H₆⁵⁺ as a chain of three pairs: a lower bound from the local energy of a combination of Slater functions

An electron moves around these fixed nuclei, with positions (x, y, z) in bohr:
  1: charge 1 at (0, 0, −10.44)
  2: charge 1 at (0, 0, −6.84)
  3: charge 1 at (0, 0, −1.8)
  4: charge 1 at (0, 0, 1.8)
  5: charge 1 at (0, 0, 6.84)
  6: charge 1 at (0, 0, 10.44)
E is the ground-state energy. In atomic units, without the constant repulsion between the nuclei, H = −∇²/2 + V, where V is the sum over the nuclei of −(charge)/(distance from the nucleus). Write Δ for ∇².
A variational calculation with many Gaussians gives E ≈ −1.3392 (computed). The task is to prove a lower bound without a basis set.

Terms that are alike share a coefficient, and are written as sums:
  Σ is over all the nuclei
  Σ_A is over nuclei 1 and 6
  Σ_B is over nuclei 2 and 5
  Σ_C is over nuclei 3 and 4
  Σ_K is over the pairs (1, 2) and (6, 5), 3.6 apart
  Σ_L is over the pair (3, 4), 3.6 apart
  Σ_M is over the pairs (2, 3) and (5, 4), 5.0 apart
Inside a sum, a is the electron's distance from the first nucleus and b from the second. So |∇a| = 1 and Δa = 2/a, and c = ∇a·∇b is the cosine of the angle between the directions to the two nuclei. Also r² = x² + y² + z².

For a positive function P, which may have cusps but no kink across a surface, the local energy of φ = P is
  W = Hφ/φ = V − ΔP/(2P).
For any state ψ, integration by parts gives ⟨ψ|H − W|ψ⟩ = ∫|∇ψ − ψ∇φ/φ|²/2 ≥ 0, so E ≥ inf W (Barta's inequality). If P is a linear combination of fixed functions, W ≥ a given bound is one linear constraint on the coefficients for each point, so the best bound comes from linear programs, and needs no integrals. Only a few constraints are active. Adding a multiple of f to P changes W at the rate ((V − W)f − Δf/2)/P. The sum of these rates, weighted by the active constraints' Lagrange multipliers, is the rate at which the best bound starts to change, so it gives the coefficient's sign. The exception is an f that outgrows P far away, as a negative coefficient would then make P negative. Limits are for ε → 0⁺. Where W diverges, the constraint is that its leading coefficient is not negative, and the rates are those of that coefficient. The rates use the printed coefficients. Multipliers and optimized values are only computed. The multipliers add up to 1, apart from those where W diverges, and negligible ones are left out. “Proved” means that P > 0 and W ≥ the bound were verified for all configurations by interval arithmetic on boxes, with 1/r as a coordinate far away, and with each pole bounded through its coefficient. Proved bounds are rounded down, and the gaps and their percentages come from the bounds and E as printed.

Far away, W tends to −k²/2 if P falls off as exp(−kr), so the bound can only approach E if k ≤ √(−2E) ≈ 1.64. Start with equal orbitals on all the nuclei, P = Σ(exp(−1.4a)). At a nucleus, W has a pole with coefficient 1.4/P minus the charge. For one nucleus of each kind:
  nucleus 1: P ≈ 1.006, coefficient 0.392
  nucleus 2: P ≈ 1.007, coefficient 0.390
  nucleus 3: P ≈ 1.007, coefficient 0.390
No pole is negative, and E ≥ −1.8 is proved, which leaves a gap of 0.46 to the computed E. W is lowest at (0, 0, 0), 1.8 from nuclei 3 and 4, which is constraint (1).

Each new term comes from a scan of simple ones, with exponents and constants sized from the variational calculation. Every candidate in turn is added, with all the coefficients roughly optimized, and is set aside if that fails or makes them very large. One of the rest is picked by how close its bound comes to the computed E, with a penalty for a long formula. The other candidates shown are sampled afterwards, favouring those that gain, but leaving out any that beat it or nearly tie. Pairs of the candidates shown are tried too, though some may be skipped. A pair is kept only if it looks clearly better than those tried that include the term picked and have no tiny coefficient. The search also tries dropping a term that it added earlier. These tries are reported only when they are adopted.

Round 1. About 90 candidates are tried for a term βf, including these:
  f = Σ_M(ab exp(−a − b)), Δf = Σ_M((2a/b + 2b/a − 4a − 4b + 2c + 2ab − 2ac − 2bc + 2abc) exp(−a − b)).
  f = exp(−1.4√(5 + r²)), Δf = (1.96r²/(5 + r²) + 1.4r²/((5 + r²)√(5 + r²)) − 4.2/√(5 + r²)) exp(−1.4√(5 + r²)).
  f = Σ_L((a + b)² exp(−0.7a − 0.7b)), Δf = Σ_L((4(a + b)/a − 1.4(a + b)²/a + 4(a + b)/b − 1.4(a + b)²/b + 4(1 + c) − 5.6(1 + c)(a + b) + 0.98(1 + c)(a + b)²) exp(−0.7a − 0.7b)). It outgrows P far away, so β ≥ 0.
  f = Σ_B(a² exp(−2a)), Δf = Σ_B((6 − 12a + 4a²) exp(−2a)).
With all the coefficients optimized again:
  f | rate at (1) | best β | bound
  Σ_M(ab exp(−a − b)) | −0.0028 | no gain (meaning under about 1% of what is left to gain)
  exp(−1.4√(5 + r²)) | 0.31 | 0.33 | −1.70
  Σ_L((a + b)² exp(−0.7a − 0.7b)) | 2.4 | 0.080 | −1.67
  Σ_B(a² exp(−2a)) | −0.00065 | no gain
Keep Σ_L((a + b)² exp(−0.7a − 0.7b)), so that P = Σ(exp(−1.4a)) + β Σ_L((a + b)² exp(−0.7a − 0.7b)).
With β = 0.08, E ≥ −1.68 is proved, which leaves a gap of 0.34.
At the optimum, the active constraints are:
  (1) (0, 0, 8.6), 1.8 from nuclei 5 and 6: multiplier 0.997
  (2) (0, 0, 0), 1.8 from nuclei 3 and 4: multiplier 0.003

Round 2. About 90 candidates are tried for a term γf, including these:
  f = Σ_A(a³ exp(−1.4a)), Δf = Σ_A((12a − 11.2a² + 1.96a³) exp(−1.4a)). It outgrows P far away, so γ ≥ 0.
  f = Σ_M((a² − b²) exp(−2a)), Δf = Σ_M((−12a + 4b²/a + 4a² − 4b² + 8bc) exp(−2a)).
  f = Σ_K((b − a) exp(−1.4b)), Δf = Σ_K((−2/a + 2/b − 5.6 + 2.8a/b − 1.96a + 1.96b + 2.8c) exp(−1.4b)).
  f = Σ_C(exp(−2a)), Δf = Σ_C((4 − 4/a) exp(−2a)).
With all the coefficients optimized again:
  f | rates at (1), (2) | weighted sum | best γ | bound
  Σ_A(a³ exp(−1.4a)) | 1.4, −0.0018 | 1.4 | 0.15 | −1.60
  Σ_M((a² − b²) exp(−2a)) | 1.5, −0.00048 | 1.5 | 0.015 | −1.65
  Σ_K((b − a) exp(−1.4b)) | 1.5, 0.0014 | 1.5 | 0.043 | −1.61
  Σ_C(exp(−2a)) | −0.000012, −0.18 | −0.00055 | no gain
Keep Σ_A(a³ exp(−1.4a)), so that P = Σ(exp(−1.4a)) + β Σ_L((a + b)² exp(−0.7a − 0.7b)) + γ Σ_A(a³ exp(−1.4a)).
With γ = 0.1 and β = 0.2, E ≥ −1.61 is proved, which leaves a gap of 0.27.

Round 3. About 90 candidates are tried for a term δf, including these:
  f = Σ_C(a² exp(−1.4a)), Δf = Σ_C((6 − 8.4a + 1.96a²) exp(−1.4a)).
  f = Σ_K(exp(−1.4b)/(5 + a)), Δf = Σ_K((−2.8/(b(5 + a)) + 1.96/(5 + a) − 2/(a(5 + a)²) + 2.8c/(5 + a)² + 2/(5 + a)³) exp(−1.4b)).
  f = Σ_B(exp(−1.4a)/(5 + a)), Δf = Σ_B((−2.8/(a(5 + a)) + 1.96/(5 + a) − 2/(a(5 + a)²) + 2.8/(5 + a)² + 2/(5 + a)³) exp(−1.4a)).
  f = Σ_M(ab exp(−a − b)).
  f = Σ_L((a² − b²) exp(−2a) + (b² − a²) exp(−2b)), Δf = Σ_L((−12a + 4b²/a + 4a² − 4b² + 8bc) exp(−2a) + (4a²/b − 12b − 4a² + 8ac + 4b²) exp(−2b)).
  f = r² exp(−1.4√(2 + r²)), Δf = (6 + 1.96r⁴/(2 + r²) + 1.4r⁴/((2 + r²)√(2 + r²)) − 9.8r²/√(2 + r²)) exp(−1.4√(2 + r²)).
  f = z² exp(−2√(2 + r²)), Δf = (2 + 4r²z²/(2 + r²) + 2r²z²/((2 + r²)√(2 + r²)) − 14z²/√(2 + r²)) exp(−2√(2 + r²)).
With all the coefficients optimized again:
  f | best δ | bound
  Σ_C(a² exp(−1.4a)) | 0.16 | −1.579
  Σ_K(exp(−1.4b)/(5 + a)) | no gain
  Σ_B(exp(−1.4a)/(5 + a)) | no gain
  Σ_M(ab exp(−a − b)) | no gain
  Σ_L((a² − b²) exp(−2a) + (b² − a²) exp(−2b)) | 0.0091 | −1.587
  r² exp(−1.4√(2 + r²)) | −0.18 | −1.596
  z² exp(−2√(2 + r²)) | 0.22 | −1.595
Keep Σ_C(a² exp(−1.4a)), so that P = Σ(exp(−1.4a)) + β Σ_L((a + b)² exp(−0.7a − 0.7b)) + γ Σ_A(a³ exp(−1.4a)) + δ Σ_C(a² exp(−1.4a)).
With δ = 0.2, γ = 0.1 and β = −0.05, E ≥ −1.58 is proved, which leaves a gap of 0.24.
At the optimum, the active constraints are:
  (1) (0, 0, 9.05), 1.4 from nucleus 6: multiplier 0.994
  (2) (0, 0, 0.4), 1.4 from nucleus 4: multiplier 0.004
  (3) (0, 0, 0.3), 1.5 from nucleus 4: multiplier 0.002

Round 4. So far k = 1.4. Try other values in P = Σ(exp(−ka)) + β Σ_L((a + b)² exp(−0.5ka − 0.5kb)) + γ Σ_A(a³ exp(−ka)) + δ Σ_C(a² exp(−ka)), optimizing the coefficients for each:
  k = 1.1: −1.466
  k = 1.3: −1.546
  k = 1.4: −1.579
  k = 1.5: −1.608
  k = 1.6: −1.652
Keep k = 1.1, so that P = Σ(exp(−1.1a)) + β Σ_L((a + b)² exp(−0.55a − 0.55b)) + γ Σ_A(a³ exp(−1.1a)) + δ Σ_C(a² exp(−1.1a)).
With δ = 0.12, γ = 0.03 and β = −0.065, E ≥ −1.468 is proved, which leaves a gap of 0.13.

Round 5. About 90 candidates are tried for a term ηf, including these:
  f = Σ_K(a exp(−1.1b)), Δf = Σ_K((2/a − 2.2a/b + 1.21a − 2.2c) exp(−1.1b)).
  f = Σ_M(b² exp(−1.1a)), Δf = Σ_M((6 − 2.2b²/a + 1.21b² − 4.4bc) exp(−1.1a)).
  f = Σ_L(b² exp(−1.1a) + a² exp(−1.1b)), Δf = Σ_L((6 − 2.2b²/a + 1.21b² − 4.4bc) exp(−1.1a) + (6 − 2.2a²/b + 1.21a² − 4.4ac) exp(−1.1b)).
  f = Σ_B(a² exp(−1.1a)), Δf = Σ_B((6 − 6.6a + 1.21a²) exp(−1.1a)).
  f = Σ_M((a + b)² exp(−0.55a − 0.55b)), Δf = Σ_M((4(a + b)/a − 1.1(a + b)²/a + 4(a + b)/b − 1.1(a + b)²/b + 4(1 + c) − 4.4(1 + c)(a + b) + 0.605(1 + c)(a + b)²) exp(−0.55a − 0.55b)).
  f = Σ_K(exp(−0.22a − 0.88b)), Δf = Σ_K((−0.44/a − 1.76/b + 0.0484(17 + 8c)) exp(−0.22a − 0.88b)).
  f = Σ_B(exp(−1.1a)), Δf = Σ_B((1.21 − 2.2/a) exp(−1.1a)).
With all the coefficients optimized again:
  f | best η | bound
  Σ_K(a exp(−1.1b)) | −0.079 | −1.444
  Σ_M(b² exp(−1.1a)) | 0.015 | −1.446
  Σ_L(b² exp(−1.1a) + a² exp(−1.1b)) | no gain
  Σ_B(a² exp(−1.1a)) | 0.046 | −1.447
  Σ_M((a + b)² exp(−0.55a − 0.55b)) | 0.054 | −1.458
  Σ_K(exp(−0.22a − 0.88b)) | 0.19 | −1.447
  Σ_B(exp(−1.1a)) | no gain
Keep Σ_K(a exp(−1.1b)), so that P = Σ(exp(−1.1a)) + β Σ_L((a + b)² exp(−0.55a − 0.55b)) + γ Σ_A(a³ exp(−1.1a)) + δ Σ_C(a² exp(−1.1a)) + η Σ_K(a exp(−1.1b)).
With η = −0.08, δ = 0.17, γ = 0.04 and β = −0.089, E ≥ −1.446 is proved, which leaves a gap of 0.11.

Round 6. About 90 candidates are tried for a term ζf, including these:
  f = Σ_L((a − b)² exp(−0.55a − 0.55b)), Δf = Σ_L((4(a − b)/a − 1.1(a − b)²/a − 4(a − b)/b − 1.1(a − b)²/b + 4(1 − c) + 0.605(1 + c)(a − b)²) exp(−0.55a − 0.55b)).
  f = Σ_L(exp(−0.22a − 0.88b) + exp(−0.88a − 0.22b)), Δf = Σ_L((−0.44/a − 1.76/b + 0.0484(17 + 8c)) exp(−0.22a − 0.88b) + (−1.76/a − 0.44/b + 0.0484(17 + 8c)) exp(−0.88a − 0.22b)).
  f = Σ_C(a exp(−2a)), Δf = Σ_C((2/a − 8 + 4a) exp(−2a)).
  f = Σ_L(exp(−1.1a − 0.55b) + exp(−0.55a − 1.1b)), Δf = Σ_L((−2.2/a − 1.1/b + 0.3025(5 + 4c)) exp(−1.1a − 0.55b) + (−1.1/a − 2.2/b + 0.3025(5 + 4c)) exp(−0.55a − 1.1b)).
  f = r² exp(−1.1√(2 + r²)), Δf = (6 + 1.21r⁴/(2 + r²) + 1.1r⁴/((2 + r²)√(2 + r²)) − 7.7r²/√(2 + r²)) exp(−1.1√(2 + r²)).
With all the coefficients optimized again:
  f | best ζ | bound
  Σ_L((a − b)² exp(−0.55a − 0.55b)) | −0.071 | −1.432
  Σ_L(exp(−0.22a − 0.88b) + exp(−0.88a − 0.22b)) | 0.21 | −1.416
  Σ_C(a exp(−2a)) | 0.23 | −1.410
  Σ_L(exp(−1.1a − 0.55b) + exp(−0.55a − 1.1b)) | 0.20 | −1.415
  r² exp(−1.1√(2 + r²)) | −0.10 | −1.435
Keep Σ_C(a exp(−2a)), so that P = Σ(exp(−1.1a)) + β Σ_L((a + b)² exp(−0.55a − 0.55b)) + γ Σ_A(a³ exp(−1.1a)) + δ Σ_C(a² exp(−1.1a)) + η Σ_K(a exp(−1.1b)) + ζ Σ_C(a exp(−2a)).
With ζ = 0.2, η = −0.065, δ = 0.2, γ = 0.002 and β = −0.101, E ≥ −1.414 is proved, which leaves a gap of 0.075.

In all, P = Σ(exp(−1.1a)) − 0.101 Σ_L((a + b)² exp(−0.55a − 0.55b)) + 0.002 Σ_A(a³ exp(−1.1a)) + 0.2 Σ_C(a² exp(−1.1a)) − 0.065 Σ_K(a exp(−1.1b)) + 0.2 Σ_C(a exp(−2a))
gives E ≥ −1.414. The gap is 5.6% of the binding energy, −E.